Jaynes–Cummings–Hubbard model on the edge-centred triangular lattice at filling 1/2

Each site of the infinite edge-centred triangular lattice (a B site divides each bond of a triangular lattice of A sites) holds any number of photons a, and one two-level atom with lowering operator σ, so that n = a†a + σ†σ counts excitations. An A site (1/4 of all) has 6 neighbours, and a B site has 2 neighbours.
H = −Σ_⟨ij⟩ K_ij + Σ u_i, with K_ij = a_i†a_j + h.c. and u = −30σ†σ − 60(a†σ + σ†a).
Bound e, the lowest energy per site at mean density ⟨n⟩ = 1/2.

Bounds and percentage ranges are rounded outwards (lower ends down, upper ends up), and the tail's coefficients down. Gaps and other percentages come from the printed numbers.

Anderson's bound writes H as a sum of overlapping cluster Hamiltonians h, each at least its lowest level. A chemical potential handles the density: replacing u by v = u + 77n shifts e by 38.5. Each h conserves N = Σ n, so small N can be diagonalized (levels at or near the minimum are rounded down, to certified floors). For the tail of large N, h is bounded by a sum of one-site floors, since ±K_ij ≤ n_i + n_j, and a tangent to the lower polariton, −15 − √(225 + 3600n), gives u ≥ −27889/548 − (3600/137)n.
A bond, from A to B, has h = −K₁₂ + (1/6)v₁ + ½v₂. For N = 0…4 the lowest levels are 0, −0.3359, 0.024, 8.683, 18.258. For whole n the floor is 7.4537n − 8.4821 ≥ 7.4n − 8.4821 on A and 24.361n − 25.447 ≥ 7.4n − 25.447 on B, so h ≥ 7.4N − 33.9291, which is at least 3.0709 from N = 5 on. So e ≥ −38.5 + 3/2 × (−0.3359) ≥ −39.004.

For the star of bonds around an A site, let h be u + 76.9n at the centre, plus the mean of 3u + 230.7n − 6K over its 6 neighbours. For N = 0…8 the lowest levels are 0, −0.905, −1.189, −1.3061, −1.298, −1.163, −0.862, 0.037, 25.819. For whole n the floor is 44.622n − 50.893 ≥ 23.2n − 50.893 on the centre and 24.311n − 25.447 ≥ 23.2n − 25.447 on each of 6 tips, so h ≥ 23.2N − 203.575, which is at least 5.225 from N = 9 on. The stars add up to H with u replaced by u + 76.9n, so e ≥ −38.45 + 1/4 × (−1.3061) ≥ −38.777.

Trial states bound e from above. The best Gutzwiller product of one-site states that was found has probabilities P(0), P(1), … ≈ 0.487, 0.512, 0.001, <0.001, … with |⟨a⟩| = 0.34 and |⟨σ⟩| = 0.40 on A, and 0.505, 0.495, <0.001, … with |⟨a⟩| = 0.32 and |⟨σ⟩| = 0.40 on B. From its unrounded amplitudes, on-site energy −38.404 and hopping −0.321 give e ≤ −38.725. Products of clusters of 2 and 1 sites, holding 1/6 of the bonds, give −38.729. Those of 4 sites, holding 1/2 of the bonds, give −38.738.

In the table, a cluster's bonds first have equal weights within a class, each with its share of its ends. Then each u, n and bond gets its own weight. The chemical potential is optimized for every entry. Sectors up to the listed N (lower for a row's smaller clusters) are certified one by one, on symmetric states, which hold the lowest level by Perron–Frobenius. Gaps from the reweighted bounds to −38.738 are relative to T = 0.335, the size of the hopping energy in the cluster product.
clusters | sites | N ≤ | states in the largest sector | e ≥ (equal) | e ≥ (reweighted) | gap | seconds
bonds | 2 | 18 | 72 | −39.003 | −39.003 | 79% | 0.1
pairs of adjacent bonds | 3, 3 | 10 | 211 | −38.851 | −38.848 | 33% | 0.8
hexagons | 6 | 15 | 71672 | −38.823 | −38.823 | 25% | 16
stars | 7, 3 | 21 | 56246 | −38.796 | −38.776 | 11% | 30

Once averaged over the lattice's symmetries, a state has the same ⟨n⟩, ⟨u⟩ and ⟨K⟩ throughout each class, and reweighting exploits that. The optimum of the equally weighted stars has these uncertified averages:
part | averages | its best share of the class's u or K
α: 1 A site of degree 6 | ⟨n⟩ = 0.52, ⟨u⟩ = −40.25 | 0.99
β: 6 B sites of degree 1 | ⟨n⟩ = 0.46, ⟨u⟩ = −35.05 | 1.00
6 bonds α–β | ⟨K⟩ = 0.25 | 1.00
γ: 1 B site of degree 2 | ⟨n⟩ = 0.53, ⟨u⟩ = −40.58 | <0.01
δ: 2 A sites of degree 1 | ⟨n⟩ = 0.74, ⟨u⟩ = −56.45 | 0.01
2 bonds γ–δ | ⟨K⟩ = 0.31 | <0.01
After reweighting, and leaving out any cluster whose bonds get almost no weight, ⟨u⟩ = −40.25 on A sites, ⟨u⟩ = −37.78 on B sites and ⟨K⟩ = 0.25 on bonds. Leaving the weights of n, of u or of the bonds unoptimized gives −38.784, −38.784 or −38.794. With all weights free, also making equivalent sites agree on every P(n) up to n = 4 adds nothing visible. Thus −38.776 ≤ e ≤ −38.738, and the Gutzwiller bound is too high by 3.8% to 16% of T.

With the hopping scaled by s, using reweighted pairs of adjacent bonds:
s | e ≥ | Gutzwiller e ≤
1/4 | −38.526 | −38.495
1/2 | −38.630 | −38.569
3/4 | −38.738 | −38.646
5/4 | −38.961 | −38.807
3/2 | −39.077 | −38.891
2 | −39.315 | −39.067
As e is concave in s, the true hopping energy at s = 1 is at least (−39.315 + 38.738)/1 = −0.577 and at most (−38.738 + 38.526)/0.75 < −0.282.